Raising a lower bound a few operators at a time: two empty orbitals and two lone pairs of metaboric acid with its B–O3 bond stretched to 2.60 Å, in a state of higher spin

Metaboric acid (BHO₂, SMILES OB=O, with its heavy atoms numbered from the left), with its B–O3 bond stretched from 1.20 to 2.60 Å. We keep 4 electrons in 4 localized RHF/def2-SVP orbitals, and freeze the other 18. Filled in the mean field: 1 = sp(B), 2 = p(O3). Empty: 3 = p(B), 4 = p′(O3).

Let a_p and b_p remove an up and a down electron from orbital p, and E_pq = a_p†a_q + b_p†b_q. Then H = Σ h_pq E_pq + ½ Σ (pq|rs) (E_pq E_rs − δ_qr E_ps) is defined by these rounded integrals, with h_pq = h_qp and (pq|rs) = (qp|rs) = (rs|pq). Any others are set to zero. That can drop small repulsion integrals, apart from their mean field, which we add to h. With that and the rounding, this H is only a model of the active space. Energies are in millihartree.
h11 = −1403, h22 = −1818, h33 = −1010, h44 = −1795, h13 = −4, h14 = 149, h23 = 23, h34 = 2
(11|11) = 475, (11|22) = 260, (11|33) = 425, (11|44) = 294, (22|22) = 795, (22|33) = 194, (22|44) = 698, (33|33) = 479, (33|44) = 220, (44|44) = 758
(12|12) = 3, (13|13) = 73, (14|14) = 46, (23|23) = 2, (24|24) = 38, (34|34) = 6
(11|14) = 55, (11|23) = 5, (22|13) = 2, (22|14) = −107, (22|23) = −29, (33|13) = 3, (33|14) = 64, (33|23) = 8, (44|13) = 2, (44|14) = −111, (44|23) = −23, (44|34) = 2
(12|13) = 4, (12|24) = −9, (13|34) = 21, (14|23) = 7, (24|34) = −2

Here we take a higher spin than the mean field has, and keep the same orbitals and geometry.

E₀ is the lowest energy of this finite-basis H for N↑ = 3 up and N↓ = 1 down electrons. Write u_p = a_p†a_p and d_p = b_p†b_p for the occupations. ⟨H⟩ is linear in the moments, the expectation values of normal-ordered products, which make up the reduced density matrices (RDMs). As H is real, we can take the state to be real, so that a product and its adjoint have the same moment. Minimizing ⟨H⟩ over all values of the moments that meet a chosen set of necessary conditions is a semidefinite program, and gives a lower bound (the variational 2-RDM method, or bootstrap).

The N-representability conditions that we impose are:
- Sum rules: ⟨(N↑ − 3)X⟩ = ⟨(N↓ − 1)X⟩ = 0, where X is 1, a_p†a_q or b_p†b_q.
- Box bounds: a product of occupations has a moment between 0 and 1, and any other moment is within ±0.5.
- ⟨A†A⟩ ≥ 0 for each single operator A that is a product of one or two creators or annihilators.
- The square O†O has ⟨O†O⟩ ≥ 0 for every real combination O of the operators in a chosen basis, so that their moment matrix ⟨A†B⟩ is positive semidefinite. It has a block for each way of changing N↑ and N↓: a†a (with b†b and 1), a†b, b†a, aa, ba, bb, a†a†, a†b†, b†b†, a, b, a† and b†. Complete blocks give the P (pair), Q (hole pair) and G (particle–hole) conditions.

This H is small enough to diagonalize, so we do that first. To make a trial state, we take the main kets of the exact lowest state, and optimize and round their amplitudes. This trial state, which we don't normalize, gives an upper bound. In its kets, pq creates the singlet pair a_p†b_q† + a_q†b_p†, pp creates a_p†b_p†, and a lone p creates a_p†.
ψ = 100|11 2 4⟩ − 15|33 2 4⟩ − 5|33 1 2⟩ + 5|44 1 2⟩ + |22 3 4⟩
Its energy is U ≈ −4237.440, and its correlation energy, counted from its first ket, is 12.4. The orbitals hold 1.95, 1.00, 0.05 and 1.00 electrons. By the gap we mean U minus the lower bound, and by a gain or loss a rise or fall of the lower bound. We also solve with complete blocks beforehand, and use that bound and E₀ to judge our progress and decide when to stop.

We start with the operators that act only within orbitals {1, 3}:
Block a†a: 1, u1, a1†a3, a3†a1, u3, d1, b1†b3, b3†b1, d3
Block a†b: a1†b1, a1†b3, a3†b1, a3†b3
Block b†a: b1†a1, b1†a3, b3†a1, b3†a3
Block aa: a3a1
Block ba: b1a1, b3a1, b1a3, b3a3
Block bb: b3b1
Block a†a†: a1†a3†
Block a†b†: a1†b1†, a1†b3†, a3†b1†, a3†b3†
Block b†b†: b1†b3†
Block a: a1, a3
Block b: b1, b3
Block a†: a1†, a3†
Block b†: b1†, b3†
The bound is then −5762.

At each step we look for single operators or small groups that would rule out the current minimizer, and shortlist them, mainly by cheap estimates that use ψ. We try each candidate by solving again, and keep the one that raises the bound most per operator. Those that we show or work through are picked afterwards: the winner, and a sample that favours large gains and violations. Choices are made before rounding, and ties or very near ties are broken arbitrarily. Gains, losses and computed bounds follow from the rounded gaps, so a very small gain or loss shows as zero. Moments, matrix entries, weights and other diagnostics are each rounded from unrounded values, so they can disagree in the last digits, or show as zero when small. Numbers are computed in floating point unless they are called proved. Proved bounds are rounded outwards, and the windows between them come from the printed numbers, as do percentages. By the minimizer we mean the optimal moments, taken near their analytic centre if they aren't unique.

In tables, O combines the new operators, and perhaps some already in the basis, so that its square has a negative average at the minimizer.

Steps 1 to 7, showing only what we keep:
step | gap | add | O | ⟨O†O⟩ | in ψ | gain
1 | 1525 | b1†b4 | u3 + b1†b4 | −1.0 | 0.03 | 473
2 | 1052 | a1†a4 | a1†a4 + b1†b4 | −1.0 | 0.02 | 516
3 | 536 | a2†a3, b3†b2 | a2†a3 + b1†b4 + b3†b2 | −3.0 | <0.01 | 191
4 | 345 | a4†a1 | a2†a3 + a4†a1 | −1.0 | <0.01 | 65
5 | 279.9 | b4†b3 | a1†a3 + b4†b3 | −1.0 | 0.05 | 40.1
6 | 239.8 | a4†a3 | a4†a3 + b1†b3 | −0.95 | 0.027 | 42.8
7 | 197.0 | a2†b2†, a4†b4† | a2†b2† + a4†b4† | −1.0 | <0.01 | 48.0

The dual solution is a certificate: it writes ⟨H⟩ as the bound plus nonnegative terms, such as weighted squares. A term's slack is its value in ψ, so the slacks add up to the gap and show where the bound, or ψ, falls short. In a tight certificate, an operator's square can therefore have a large weight only if the operator nearly annihilates ψ. A certificate's split into squares isn't unique, so squares that we quote in different places can come from different splits.

Step 8. The gap is 149.0. We try 50 candidates, and show 8.
Slack in each block or other part of the certificate, leaving out any that rounds to zero: box bounds 141, a†a 8.
Terms with most slack, taking at most one from each block: 76(0.5 + ⟨a2†b4†b2a4⟩) has 38; 18(0.5 − ⟨a1†b4†b2a2⟩) has 9; 18(0.5 − ⟨a1†b2†b4a2⟩) has 9.
The off-diagonal moments that lower the minimizer's energy most, relative to ψ, are ⟨d4a1†a4⟩ = 0.5 (0.00 in ψ; coefficient −222 in ⟨H⟩, counting every term with this moment), ⟨u4b1†b4⟩ = 0.5 (0.05 in ψ; coefficient −222 in ⟨H⟩), ⟨a2†b4†b2a4⟩ = −0.5 (0.00 in ψ; coefficient 76 in ⟨H⟩) and ⟨d2a2†a3⟩ = 0.5 (0.00 in ψ; coefficient −58 in ⟨H⟩).
add | O | ⟨O†O⟩ | in ψ | gain
b1†b2 | a1†a3 + b1†b2 | −1.0 | 0.02 | 14.0
d2 | a2†a3 − d2 | −1.0 | <0.01 | 12.9
b4†b1 | b3†b2 + 0.4 b4†b1 | −0.25 | 0.16 | 14.5
d4 | d4 − 0.7 a1†a4 + 0.7 a2†a3 | −1.3 | 0.01 | 12.9
a3†b2 | a1†b1 − a3†b2 | −1.0 | 0 | 4.0
b2a1 | b2a1 + b1a3 | −1.0 | 0 | 3.9
b4b2 | b3b1 − b4b2 | −1.0 | 0 | 7.0
a1†b4† | a1†b4† − a4†b4† | −1.0 | 0.01 | 13.6
We keep b4†b1, which moves an electron from sp(B) to p′(O3).

Step 9. The gap is 134.5. We try 50 candidates.
As a check, we then solve for each operator not yet in block a†a, with these gains: a1†a2 → 8.0; a2†a1 → 7.7; u2 → 11.7; a2†a4 → 2.0; a3†a2 → 2.8; a3†a4 → 1.3; a4†a2 → 1.9; u4 → 11.7; b1†b2 → 7.7; b2†b1 → 4.2; d2 → 12.5; b2†b3 → 3.1; b2†b4 → 2.0; b3†b4 → 4.5; b4†b2 → 2.0; d4 → 12.5.
And for each not yet in block a†b: a1†b2 → 3.8; a1†b4 → 0.3; a2†b1 → 4.2; a2†b2 → 4.9; a2†b3 → 4.0; a2†b4 → 0.2; a3†b2 → 4.0; a3†b4 → 4.3; a4†b1 → 0.4; a4†b2 → 0.0; a4†b3 → 1.2; a4†b4 → 0.6.
And for each not yet in block a†b†: a1†b2† → 3.9; a1†b4† → 13.4; a2†b1† → 4.0; a2†b3† → 11.8; a2†b4† → 0.0; a3†b2† → 11.9; a3†b4† → 1.7; a4†b1† → 13.7; a4†b2† → 0.0; a4†b3† → 1.9.
The best of these is also the best of our candidates. We keep a4†b1†, which puts a pair into sp(B) and p′(O3). Since a4†b1† puts an electron into the nearly full sp(B), it nearly annihilates ψ, and its square averages to only 0.0024 there. The new certificate has a4†b1† in the square of a4†b1† + 0.93 a1†b1† + 0.25 a3†b3† − 0.17 a2†b2† + …, with weight 54, and its cross terms with a4†b1† supply all of the coefficient −18 of ⟨a2†b2†b1a4⟩ in ⟨H⟩.

Step 10. The gap is 120.8. We try 51 candidates, and show 14.
(a) The minimizer has ⟨a1†b2†b1a3⟩ = −0.5 (0.00 in ψ; coefficient 8 in ⟨H⟩), ⟨u3⟩ = 0.05, ⟨d2⟩ = 0.01, ⟨u1u3⟩ = 0.03 and ⟨d1d2⟩ = 0. For O = a1†a3 + b1†b2,
⟨O†O⟩ = [⟨u3⟩ − ⟨u1u3⟩] + [⟨d2⟩ − ⟨d1d2⟩] + 2⟨a1†b2†b1a3⟩ = 0.02 + 0.01 − 1.00 = −0.97, against 0.02 in ψ.
Adding b1†b2 would constrain ⟨a1†b2†b1a3⟩ and ⟨a1†b1†b2a3⟩, whose box-bound terms have slack 4 + 4 = 8. It gains 7.7.
(b) The minimizer has ⟨d2a2†a3⟩ = 0.5 (0.00 in ψ; coefficient −58 in ⟨H⟩) and ⟨u2u3⟩ = 0.04. For O = a2†a3 − d2,
⟨O†O⟩ = [⟨u3⟩ − ⟨u2u3⟩] + ⟨d2⟩ − 2⟨d2a2†a3⟩ = 0.01 + 0.01 − 1.00 = −0.98, against less than 0.01 in ψ.
Adding d2 would constrain ⟨d2a1†a4⟩ and ⟨d2a2†a3⟩, whose box-bound terms have slack 4 + 3 = 7. It gains 12.4.
(c) The minimizer has ⟨d4a1†a4⟩ = 0.50 (0.00 in ψ; coefficient −222 in ⟨H⟩), ⟨u1⟩ = 0.98, ⟨u4⟩ = 0.98, ⟨d4⟩ = 0.02, ⟨u1d4⟩ = 0.02, ⟨u4d4⟩ = 0.01 and ⟨a1†a4⟩ = −0.02. For O = a1†b4† − a4†b4†,
⟨O†O⟩ = [1 − ⟨u1⟩ − ⟨d4⟩ + ⟨u1d4⟩] + [1 − ⟨u4⟩ − ⟨d4⟩ + ⟨u4d4⟩] − 2[⟨d4a1†a4⟩ − ⟨a1†a4⟩] = 0.02 + 0.01 − 1.04 = −1.01, against 0.01 in ψ.
Adding a1†b4† would constrain ⟨a1†b4†b2a2⟩, whose box-bound term has slack 9. It gains 13.8.
Gains from other candidates: a1†a2 → 7.7; a1†a2 and b4†b2 → 18.6; b2†b4 → 2.0; b3†b4 → 4.0; d4 → 12.4; a2†b2 → 4.9; a2†b2, a2†b3 and a3†b2 → 25.1; b2†a3 → 3.7; b2a1 → 4.0; a2†b3† and a3†b2† → 25.3; a3†b2† → 11.7.
We keep a1†b4†, which puts a pair into sp(B) and p′(O3). Since a1†b4† puts an electron into the nearly full sp(B), it nearly annihilates ψ, and its square averages to only 0.022 there. The new certificate has a1†b4† in the square of a1†b1† + 0.52 a1†b4† + 0.45 a4†b1† − 0.18 a2†b2† + …, with weight 98, and its cross terms with a1†b4† supply all of the coefficient −18 of ⟨a1†b4†b2a2⟩ in ⟨H⟩.

Step 11. The gap is 107.0. We try 50 candidates, and show 7.
(a) The minimizer has ⟨a1†b1†b2a3⟩ = −0.5 (−0.01 in ψ; coefficient 8 in ⟨H⟩), ⟨u3⟩ = 0.05, ⟨d1⟩ = 0.94, ⟨u1u3⟩ = 0.02 and ⟨d1d2⟩ = 0. For O = a1†a3 + 0.4 b2†b1,
⟨O†O⟩ = [⟨u3⟩ − ⟨u1u3⟩] + 0.16[⟨d1⟩ − ⟨d1d2⟩] + 0.8⟨a1†b1†b2a3⟩ = 0.03 + 0.15 − 0.40 = −0.22, against 0.17 in ψ.
Adding b2†b1 would constrain ⟨a1†b2†b1a3⟩ and ⟨a1†b1†b2a3⟩, whose box-bound terms have slack 4 + 4 = 8. It gains 4.5.
(b) The minimizer has ⟨u2b2†b3⟩ = 0.5 (0.00 in ψ; coefficient −58 in ⟨H⟩) and ⟨d2a2†a3⟩ = 0.5 (0.00 in ψ; coefficient −58 in ⟨H⟩). For A = a2†b2†, B = a2†b3† and C = a3†b2†,
⟨A†A⟩ = 1 − ⟨u2⟩ − ⟨d2⟩ + ⟨u2d2⟩ = 0.00
⟨A†B⟩ = −⟨b2†b3⟩ + ⟨u2b2†b3⟩ = 0.49, ⟨B†B⟩ = 1 − ⟨u2⟩ − ⟨d3⟩ + ⟨u2d3⟩ = 0.01
⟨A†C⟩ = −⟨a2†a3⟩ + ⟨d2a2†a3⟩ = 0.58, ⟨B†C⟩ = ⟨a2†b3†b2a3⟩ = −0.5, ⟨C†C⟩ = 1 − ⟨u3⟩ − ⟨d2⟩ + ⟨u3d2⟩ = 0.95
So O = A − B − 0.6C has ⟨O†O⟩ = −1.9, against 0.35 in ψ.
Adding a2†b3† and a3†b2† would constrain ⟨u2b2†b3⟩, ⟨a1†b1†b3a2⟩, ⟨a1†b1†b2a3⟩, ⟨a2†b3†b2a3⟩ and 3 more, whose box-bound terms have slack 6 + 4 + 4 + 2 + 5 = 21. They gain 25.2, and separately they gain 11.7 and 11.5.
Gains from other candidates: b1†b2 → 7.7; d2 → 8.6; b2a1 → 4.0; a2†b3† → 11.7; a3†b2† → 11.5.
We keep a2†b3† and a3†b2†. The new certificate has a3†b2† in the square of a2†b2† − 0.67 a1†b1† − 0.33 a2†b3† − 0.16 a3†b2† + …, with weight 39, and its cross terms with a3†b2† supply −12 of the coefficient −58 of ⟨d2a2†a3⟩ in ⟨H⟩.

Step 12. The gap is 81.8. We try 51 candidates, and show 9.
Terms with most slack: 76(0.5 + ⟨a2†b4†b2a4⟩) has 38; 18(0.5 − ⟨a1†b2†b4a2⟩) has 9.
(a) The minimizer has ⟨a2†b4†b2a4⟩ = −0.5 (0.00 in ψ; coefficient 76 in ⟨H⟩), ⟨u2⟩ = 0.99, ⟨d2⟩ = 0.01, ⟨u2u4⟩ = 0.98 and ⟨d2d4⟩ = 0. For O = a4†a2 + b4†b2,
⟨O†O⟩ = [⟨u2⟩ − ⟨u2u4⟩] + [⟨d2⟩ − ⟨d2d4⟩] + 2⟨a2†b4†b2a4⟩ = 0.01 + 0.01 − 1.00 = −0.98, against less than 0.01 in ψ.
Adding a4†a2 and b4†b2 would constrain ⟨a2†b4†b2a4⟩, ⟨a2†b4†b3a4⟩ and ⟨a3†b4†b2a4⟩, whose box-bound terms have slack 38 + 2 + 2 = 42. They gain 41.0, and separately they gain 2.0 and 2.7.
(b) The minimizer has ⟨a1†b3†b1a2⟩ = −0.5 (0.00 in ψ; coefficient 8 in ⟨H⟩), ⟨u1⟩ = 0.97, ⟨d1⟩ = 0.94, ⟨d3⟩ = 0.02, ⟨u1d3⟩ = 0.00 and ⟨u2d1⟩ = 0.94. For O = a1†b3† + a2†b1†,
⟨O†O⟩ = [1 − ⟨u1⟩ − ⟨d3⟩ + ⟨u1d3⟩] + [1 − ⟨u2⟩ − ⟨d1⟩ + ⟨u2d1⟩] + 2⟨a1†b3†b1a2⟩ = 0.01 + 0.01 − 1.00 = −0.98, against less than 0.01 in ψ.
Adding a2†b1† would constrain ⟨a1†b3†b1a2⟩, whose box-bound term has slack 4. It gains 3.9.
Gains from other candidates: a1†a2 → 4.0; b4†b2 → 2.7; d4 → 2.5; a2†b2 → 3.2; a2†b3 → 4.0; b2a1 → 4.0; b4b2 → 0.7.
We keep a4†a2 and b4†b2.

Step 13. The gap is 40.8. We try 51 candidates, and show 6.
Slack by part: box bounds 33.0, a†a 5.5, a†b† 2.3.
Terms with most slack: 18(0.5 − ⟨a1†b2†b4a2⟩) has 9; 18(0.5 − ⟨a2†b1†b2a4⟩) has 9.
Off the diagonal, the energy is lowered most by ⟨b1†b4⟩ = 0.01 (0.05 in ψ; coefficient 298 in ⟨H⟩), ⟨a1†b2†b4a2⟩ = 0.5 (0.00 in ψ; coefficient −18 in ⟨H⟩) and ⟨a2†b1†b2a4⟩ = 0.5 (0.00 in ψ; coefficient −18 in ⟨H⟩).
The minimizer has ⟨a1†b2†b1a3⟩ = −0.5 (0.00 in ψ; coefficient 8 in ⟨H⟩), ⟨u1d2⟩ = 0.03 and ⟨u3d1⟩ = 0. For O = b2a1 + b1a3,
⟨O†O⟩ = ⟨u1d2⟩ + ⟨u3d1⟩ + 2⟨a1†b2†b1a3⟩ = 0.03 + 0.00 − 1.00 = −0.97, against 0 in ψ.
Adding b2a1 would constrain ⟨a1†b2†b1a3⟩, whose box-bound term has slack 4.0. It gains 4.0.
Other candidates:
add | O | ⟨O†O⟩ | in ψ | gain
a1†a2 | a1†a2 + b1†b3 | −1.0 | 0.05 | 13.2
a2†a4 | a2†a4 + 0.7 a1†a3 + 0.6 b1†b4 | −0.073 | 0.012 | 0.2
b1†b2 | a1†a3 + b1†b2 | −0.94 | 0.022 | 13.7
a3†b2 | a1†b1 − a3†b2 | −1.0 | 0 | 4.0
a2†b1† | a1†b3† + a2†b1† | −1.0 | <0.01 | 3.9
We keep b1†b2, which moves an electron from p(O3) to sp(B). The new certificate has b1†b2 in the square of b1†b3 − 0.96 b1†b2 + 0.95 a4†a2 + 0.62 b4†b3 + …, with weight 10, and its cross terms with b1†b2 supply all of the coefficient −18 of ⟨a2†b1†b2a4⟩ in ⟨H⟩.

Step 14. The gap is 27.13. We try 50 candidates, and show 9.
Slack by part: box bounds 20.0, a†a 4.7, a†b† 2.4.
Off the diagonal, the energy is lowered most by ⟨b1†b4⟩ = 0.015 (0.049 in ψ; coefficient 298 in ⟨H⟩), ⟨a1†b2†b4a2⟩ = 0.5 (0.00 in ψ; coefficient −18 in ⟨H⟩) and ⟨a1†a4⟩ = −0.024 (−0.007 in ψ; coefficient 298 in ⟨H⟩).
The minimizer has ⟨d2a3†a4⟩ = 0.50 (0.00 in ψ; coefficient 0 in ⟨H⟩), ⟨u3⟩ = 0.07, ⟨u4⟩ = 0.97, ⟨d2⟩ = 0.03, ⟨u3d2⟩ = 0.03, ⟨u4d2⟩ = 0.02 and ⟨a3†a4⟩ = −0.07. For O = a4†b2† − 0.5 a3†b2†,
⟨O†O⟩ = [1 − ⟨u4⟩ − ⟨d2⟩ + ⟨u4d2⟩] + 0.25[1 − ⟨u3⟩ − ⟨d2⟩ + ⟨u3d2⟩] − [⟨d2a3†a4⟩ − ⟨a3†a4⟩] = 0.02 + 0.23 − 0.57 = −0.32, against 0.25 in ψ.
Adding a4†b2† gains 1.90.
Other candidates:
add | O | ⟨O†O⟩ | in ψ | gain
a1†a2 | a1†a2 + b1†b3 | −0.95 | 0.046 | 16.35
a2†a1 | a2†a1 + 0.4 b3†b1 | −0.25 | 0.16 | 4.05
a2†a4 | a2†a4 + 0.9 a1†a3 | −0.16 | 0.018 | 0.32
a2†b2 | a1†b1 − a2†b2 | −1.0 | 0 | 3.13
a2†b3 | a1†b1 − a2†b3 | −1.0 | 0 | 4.02
b2a1, b4a2 | b2a1 − b4a2 | −1.0 | <0.01 | 8.75
a2†b1† | a1†b3† + a2†b1† | −1.0 | <0.01 | 3.94
a4†b3† | a4†b3† + a4†b4† | −0.93 | 0.002 | 1.94
We keep a1†a2, which moves an electron from p(O3) to sp(B). The operator a1†a2 − 3 a4†a2 puts an electron into the combination of orbitals φ1 − 3φ4 (where φ_p is orbital p), which already holds 1.00 up electrons. So its square averages to only 0.00010 in ψ, against 0.022 for a1†a2 alone. The new certificate has a1†a2 in the square of a4†a2 + 0.79 b4†b2 − 0.35 b1†b3 − 0.33 a1†a2 + …, with weight 35, and its cross terms with a1†a2 supply all of the coefficient −18 of ⟨a1†b2†b4a2⟩ in ⟨H⟩.

Step 15. The gap is 10.78. We try 51 candidates, and show 12.
Terms with most slack: 4.0(0.5 + ⟨d4a3†a4⟩) has 2.0; 4.0(0.5 + ⟨u4b3†b4⟩) has 2.0; the square of d3 + 0.97 u3 + 0.8 d1 − 1.5 + … with weight 328 has 1.8.
(a) The minimizer has ⟨u4b3†b4⟩ = −0.5 (0.00 in ψ; coefficient 4 in ⟨H⟩), ⟨d3⟩ = 0.02, ⟨d4⟩ = 0.03, ⟨u4d3⟩ = 0.02, ⟨u4d4⟩ = 0.01 and ⟨b3†b4⟩ = 0.00. For O = a4†b3 − a4†b4,
⟨O†O⟩ = [⟨d3⟩ − ⟨u4d3⟩] + [⟨d4⟩ − ⟨u4d4⟩] − 2[⟨b3†b4⟩ − ⟨u4b3†b4⟩] = 0.00 + 0.02 − 1.00 = −0.98, against less than 0.01 in ψ.
Adding a4†b3 and a4†b4 gains 4.70, and separately they gain 2.10 and 0.70.
(b) The minimizer has ⟨d4a3†a4⟩ = −0.5 (0.00 in ψ; coefficient 4 in ⟨H⟩), ⟨u3d4⟩ = 0.02 and ⟨a3†b3†b4a4⟩ = −0.08. For O = a4†b4 − 0.7 a3†b4 − 0.7 a4†b3,
⟨O†O⟩ = [⟨d4⟩ − ⟨u4d4⟩] + 0.49[⟨d4⟩ − ⟨u3d4⟩] + 0.49[⟨d3⟩ − ⟨u4d3⟩] + 1.4⟨d4a3†a4⟩ − 1.4[⟨b3†b4⟩ − ⟨u4b3†b4⟩] − 0.98⟨a3†b3†b4a4⟩ = 0.02 + 0.00 + 0.00 − 0.70 − 0.70 + 0.08 = −1.30, against less than 0.01 in ψ.
Adding a3†b4, a4†b3 and a4†b4 gains 9.29, and separately they gain 2.74, 2.10 and 0.70.
(c) The minimizer has ⟨d2a3†a4⟩ = 0.50 (0.00 in ψ; coefficient 0 in ⟨H⟩), ⟨u3⟩ = 0.07, ⟨d2⟩ = 0.02 and ⟨u3u4⟩ = 0.03. For O = a4†a3 − d2,
⟨O†O⟩ = [⟨u3⟩ − ⟨u3u4⟩] + ⟨d2⟩ − 2⟨d2a3†a4⟩ = 0.04 + 0.02 − 1.00 = −0.94, against 0.003 in ψ.
Adding d2 gains 2.18.
Gains from other candidates: b2†b3 → 1.14; d4 → 2.18; a3†b4 → 2.74; a3†b4 and a4†b4 → 5.19; a4†b3 → 2.10; b4a1 → 2.74; b4a3 and b4a4 → 2.87; a2†b4† → 1.96; a4†b3† → 1.95.
We keep a3†b4, a4†b3 and a4†b4.

If a square averages to −v at the minimizer, forcing it up to zero should raise the bound by about kv²/2, where k is its stiffness. A new operator often gains more than that, since it allows other squares too. One extra solve gives the stiffness of every square: 1/k = gᵀ(∇²Φ)⁻¹g, where g is the gradient of that average with respect to the independent moments, and Φ = −μ Σ log det is the interior-point solver's barrier, summed over the blocks and scalar inequalities, at the central path's point with μ = gap/200. These estimates can be a poor guide, so we leave them out at steps where box bounds account for much of the gap, and out of a step's table, or its set of worked examples, if that has an estimate far above the gap.

Step 16. The gap is 1.490. We try 52 candidates, and show 7.
Slack by part: a†a 0.92, a†b 0.01, a†b† 0.56.
Terms with most slack: the square of a2†b2† − 0.6 a1†b1† + 0.36 a4†b4† − 0.33 a2†b3† + … with weight 66 has 0.54; the square of a2†a3 + 0.46 d3 + 0.44 d1 − 0.77 + … with weight 82 has 0.46.
add | lowest eigenvector of the enlarged matrix | eigenvalue −v | eigenvector's square in ψ | k | kv²/2 | gain
u4 | 0.6 b3†b2 − 0.6 u4 + 0.3 d1 + 0.2 a4†a1 + … | −0.0024 | 0.00090 | 21 | <0.001 | 0.112
b2†b3 | 0.7 a2†a3 + 0.6 b2†b3 + 0.08 b1†b4 + 0.08 a1†a3 + … | −0.056 | 0.012 | 210 | 0.33 | 0.456
b2†b4 | 0.7 b2†b4 − 0.6 a4†a3 − 0.4 a1†a3 − 0.08 b3†b1 + … | −0.051 | 0.0020 | 110 | 0.14 | 0.095
a2†b2 | 0.7 a3†b3 − 0.7 a2†b2 + 0.06 a4†b4 − 0.04 a1†b1 + … | −0.064 | <0.0001 | 220 | 0.45 | 0.190
a4†b2 | 0.7 a4†b2 + 0.7 a3†b4 − 0.07 a1†b3 + 0.04 a4†b3 + … | −0.047 | 0.0022 | 100 | 0.11 | 0.206
b3a2, b2a3, b4a4 | 0.7 b2a3 + 0.5 b3a2 − 0.4 b4a4 + 0.06 b3a1 + … | −0.071 | 0.0068 | 220 | 0.55 | 0.212
b4b2 | 0.7 b3b1 − 0.7 b4b2 | −0.0090 | 0 | 3100 | 0.13 | 0.083
We keep b2†b3, which moves an electron from p(B) to p(O3).

Step 17. The gap is 1.034. We try 51 candidates.
Slack by part: a†a 0.64, a†b 0.01, a†b† 0.38.
As a check, we then solve for each operator not yet in block a†a, with these gains: a2†a1 → 0.015; u2 → 0.019; a2†a4 → 0.035; a3†a2 → 0.184; a3†a4 → 0.183; u4 → 0.019; b2†b1 → 0.084; d2 → 0.098; b2†b4 → 0.043; b3†b4 → 0.013; d4 → 0.098.
And for each not yet in block a†b: a1†b2 → 0.034; a1†b4 → 0.169; a2†b1 → 0.039; a2†b2 → 0.007; a2†b3 → 0.034; a2†b4 → 0.076; a3†b2 → 0.006; a4†b1 → 0.103; a4†b2 → 0.073.
And for each not yet in block ba: b2a1 → 0.002; b4a1 → 0.000; b1a2 → 0.009; b2a2 → 0.000; b3a2 → 0.000; b4a2 → 0.005; b2a3 → 0.001; b4a3 → 0.072; b1a4 → 0.018; b2a4 → 0.000; b3a4 → 0.026; b4a4 → 0.000.
And for each not yet in block bb: b2b1 → 0.010; b4b1 → 0.000; b3b2 → 0.000; b4b2 → 0.011; b4b3 → 0.013.
And for each not yet in block a†b†: a1†b2† → 0.000; a2†b1† → 0.016; a2†b4† → 0.015; a3†b4† → 0.005; a4†b2† → 0.000; a4†b3† → 0.001.
The best of these is also the best of our candidates. We keep a3†a2, which moves an electron from p(O3) to p(B).

Step 18. The gap is 0.850. We try 51 candidates, and show 11.
Terms with most slack: the square of a2†b2† − 0.41 a1†b1† + 0.34 a4†b4† − 0.1 a1†b4† + … with weight 101 has 0.35; the square of a2†a3 + 0.2 d3 + 0.18 d1 − 0.33 + … with weight 104 has 0.15.
(a) The minimizer has ⟨d2a2†a3⟩ = 0.043 (0.00 in ψ; coefficient −58 in ⟨H⟩), ⟨u3⟩ = 0.03, ⟨d2⟩ = 0.00 and ⟨u2u3⟩ = 0.03. For O = a2†a3 − d2,
⟨O†O⟩ = [⟨u3⟩ − ⟨u2u3⟩] + ⟨d2⟩ − 2⟨d2a2†a3⟩ = 0.000 + 0.000 − 0.086 = −0.086, against 0.0001 in ψ.
Adding d2 would give the enlarged matrix the lowest eigenvalue −0.044, whose eigenvector's square has stiffness 88, which suggests a gain of 0.085. It gains 0.273.
(b) The minimizer has ⟨d4a2†a3⟩ = −0.044 (0.00 in ψ; coefficient −46 in ⟨H⟩) and ⟨d4⟩ = 0.01. For O = a2†a3 + 0.9 d4,
⟨O†O⟩ = [⟨u3⟩ − ⟨u2u3⟩] + 0.81⟨d4⟩ + 1.8⟨d4a2†a3⟩ = 0.000 + 0.008 − 0.079 = −0.071, against 0.0020 in ψ.
Adding d4 would give eigenvalue −0.042 and stiffness 50, so we expect 0.044. It gains 0.273.
(c) The minimizer has ⟨a3†b2†b4a4⟩ = 0.042 (0.00 in ψ; coefficient −4 in ⟨H⟩), ⟨u3d2⟩ = 0.00 and ⟨u4d4⟩ = 0.00. For O = b2a3 − 0.9 b4a4,
⟨O†O⟩ = ⟨u3d2⟩ + 0.81⟨u4d4⟩ − 1.8⟨a3†b2†b4a4⟩ = 0.000 + 0.000 − 0.076 = −0.076, against 0.0021 in ψ.
Adding b2a3 and b4a4 would give eigenvalue −0.040 and stiffness 120, so we expect 0.10. They gain 0.046, and separately they gain 0.006 and 0.000.
Gains from other candidates: a2†a4 → 0.049; b3†b4 → 0.016; a2†b3 → 0.036; a2†b4 → 0.220; b2a2, b2a3 and b4a4 → 0.309; b2b1 → 0.011; a3†a4† → 0.097; a2†b1† → 0.028.
We keep d2, which counts the down electrons in p(O3).

Step 19. The gap is 0.577. We try 46 candidates, and show 13.
Terms with most slack: the square of u3 + 0.84 u1 + 0.81 d1 − 1.68 + … with weight 276 has 0.15; the square of a1†b1† − 0.86 a4†b4† − 0.66 a2†b2† + 0.35 a1†b4† + … with weight 54 has 0.10.
(a) The minimizer has ⟨a3†b2†b4a4⟩ = 0.027 (0.000 in ψ; coefficient −4 in ⟨H⟩) and ⟨a1†b4†b2a3⟩ = 0.010 (0.000 in ψ; coefficient 0 in ⟨H⟩). For A = b1†b3, B = b4†b2, C = a3†a1 and D = a3†a4,
⟨A†A⟩ = ⟨d3⟩ − ⟨d1d3⟩ = 0.0238
⟨A†B⟩ = ⟨b1†b2†b4b3⟩ = 0.0001, ⟨B†B⟩ = ⟨d2⟩ − ⟨d2d4⟩ = 0.0023
⟨A†C⟩ = ⟨a1†b1†b3a3⟩ = −0.1434, ⟨B†C⟩ = ⟨a1†b4†b2a3⟩ = 0.0098, ⟨C†C⟩ = ⟨u1⟩ − ⟨u1u3⟩ = 0.973
⟨A†D⟩ = ⟨a3†b3†b1a4⟩ = −0.050, ⟨B†D⟩ = ⟨a3†b2†b4a4⟩ = 0.027, ⟨C†D⟩ = ⟨a1†a4⟩ − ⟨u3a1†a4⟩ = −0.001, ⟨D†D⟩ = ⟨u4⟩ − ⟨u3u4⟩ = 0.97
So O = A − 0.8B + 0.16C + 0.1D has ⟨O†O⟩ = −0.0030, against 0.0028 in ψ.
Adding a3†a4 would give eigenvalue −0.0040 and stiffness 5300, so we expect 0.042. It gains 0.178.
(b) The minimizer has ⟨d4⟩ = 0.0040 (0.0024 in ψ) and ⟨a3†a4⟩ = −0.027 (0.000 in ψ; coefficient 4 in ⟨H⟩). For A = a4†b4†, B = a1†b4† and C = a3†b4†,
⟨A†A⟩ = 1 − ⟨u4⟩ − ⟨d4⟩ + ⟨u4d4⟩ = 0.00360
⟨A†B⟩ = −⟨a1†a4⟩ + ⟨d4a1†a4⟩ = 0.00810, ⟨B†B⟩ = 1 − ⟨u1⟩ − ⟨d4⟩ + ⟨u1d4⟩ = 0.02169
⟨A†C⟩ = −⟨a3†a4⟩ + ⟨d4a3†a4⟩ = 0.0271, ⟨B†C⟩ = −⟨a1†a3⟩ + ⟨d4a1†a3⟩ = 0.0015, ⟨C†C⟩ = 1 − ⟨u3⟩ − ⟨d4⟩ + ⟨u3d4⟩ = 0.97
So O = A − 0.4B − 0.03C has ⟨O†O⟩ = −0.00013, against 0.0010 in ψ.
Adding a3†b4† would give eigenvalue −0.0013 and stiffness 21000, so we expect 0.018. It gains 0.031.
Gains from other candidates: a2†a1 → 0.023; a2†a4 → 0.022; u4 → 0.015; b2†b4 → 0.078; a1†b4 → 0.146; a4†b2 → 0.079; b4a2 and b2a3 → 0.025; b4a3 → 0.060; b2b1 → 0.012; a3†a4† → 0.047; a2†b1† → 0.037.
We keep a3†a4, which moves an electron from p′(O3) to p(B).

With 25 operators added, the bound is −4237.839 and the gap is 0.399. We stop here, because little is left to gain in this way.

To judge what completing one block would gain, we can add up kv²/2 over the negative eigenvectors that it would have at the last minimizer:
block | lowest eigenvalue | Σ kv²/2 | gain
a†a | −0.015 | 0.012 | 0.127
a†b | −0.014 | 0.001 | 0.203
b†a | 0.0008 | 0 | 0.000
aa | 0.0011 | 0 | 0.000
ba | −0.014 | 0.006 | 0.161
bb | −0.0035 | 0.006 | 0.024
a†a† | −0.0071 | 0.011 | 0.021
a†b† | −0.0091 | 0.001 | 0.051
b†b† | 0.0018 | 0 | 0.000
Completing every block, which gives all of P, Q and G, would leave a gap of 0.195. Adding the T1 and T2 conditions as well, ⟨O†O + OO†⟩ ≥ 0 for every cubic O, would leave 0.195.

A cheaper search takes the candidate with the highest score per operator at each step, without trying the others. Let −v be the lowest eigenvalue that the candidate's block would have at the minimizer, and s the average in ψ of that eigenvector's square. From the same start, each score picks up to 14 operators, and stops sooner if it finds no candidate that fits. These are its picks, and the gap after each:
By the violation v: b3†b4 → 1410; a4†a3 → 1262; a1†a2 → 1230; b1†b2 → 1198; b4†b2 → 1124; a2†a4 → 1070; b4†b3 → 1038; b2†b4 → 989; a2†b2† → 984; a2†b3† → 932; a3†b2† → 914; a2†b4† → 901; a2†b1† → 853; a4†b2† → 833.
By the relative violation v/(v + s): a2†b2 → 1520; a2†b3 → 1453; a3†b2 → 1436; a4†b1 → 1244; a4†b4 → 1058; b2b1 → 1036; b4b2 → 888; b4b3 → 881; a1†a2† → 859; a2†a4† → 724; a3†a4† → 717; a1†b4 → 550; b4a3 → 412; b4a4 → 404.
By their product v²/(v + s): b1†b4 → 1052; a4†a1 → 541; b3†b2 → 447; a2†a3 → 350; a1†a4 → 279.9; d4 → 270.0; b4†b3 → 229.3; a4†a3 → 184.6; b1†b2 → 170.8; a2†a1 → 160.3; a2†b2 → 155.4; a2†a4 → 143.8; b4†b2 → 97.0; b2†b4 → 50.1.
The search above left 81.8 after 14 operators.

The sum-of-squares certificate for the conditions that we chose, rounded to rational numbers and verified in exact arithmetic, proves E₀ ≥ −4237.840. These are some of its main squares:
weight | operator | slack
325 | u3 + 0.87 u1 + 0.8 d1 − 1.7 + … | 0.139
234 | a4†b3 − 0.04 a3†b1 − 0.03 a1†b3 − 0.03 a3†b4 + … | 0.0001
169 | b1†b3 + 0.54 a1†a3 + 0.15 a3†a1 + 0.12 b4†b3 + … | 0.028
153 | a1†b1† + 0.15 a3†b3† + 0.08 a1†b4† − 0.05 a4†b4† + … | 0.041
79 | a1†b3 − 0.2 a3†b4 − 0.2 a3†b3 − 0.19 a1†b1 + … | 0.001
45 | a1†a3 − 0.27 a4†a1 + 0.23 b4†b3 − 0.22 b1†b4 + … | 0.071
To see why u1 and the constant go together, note that u1|11 2 4⟩ = |11 2 4⟩. So this ket of ψ is annihilated by u1 − 1. Its square averages to 0.022 in ψ, against 1.0 for u1 alone.

With the trial state, we have proved −4237.840 ≤ E₀ ≤ −4237.440, a window of 0.400, or 3.2% of ψ's correlation energy. Our earlier diagonalization gave E₀ ≈ −4237.636, so the lower bound is off by 0.204 and the upper by 0.196.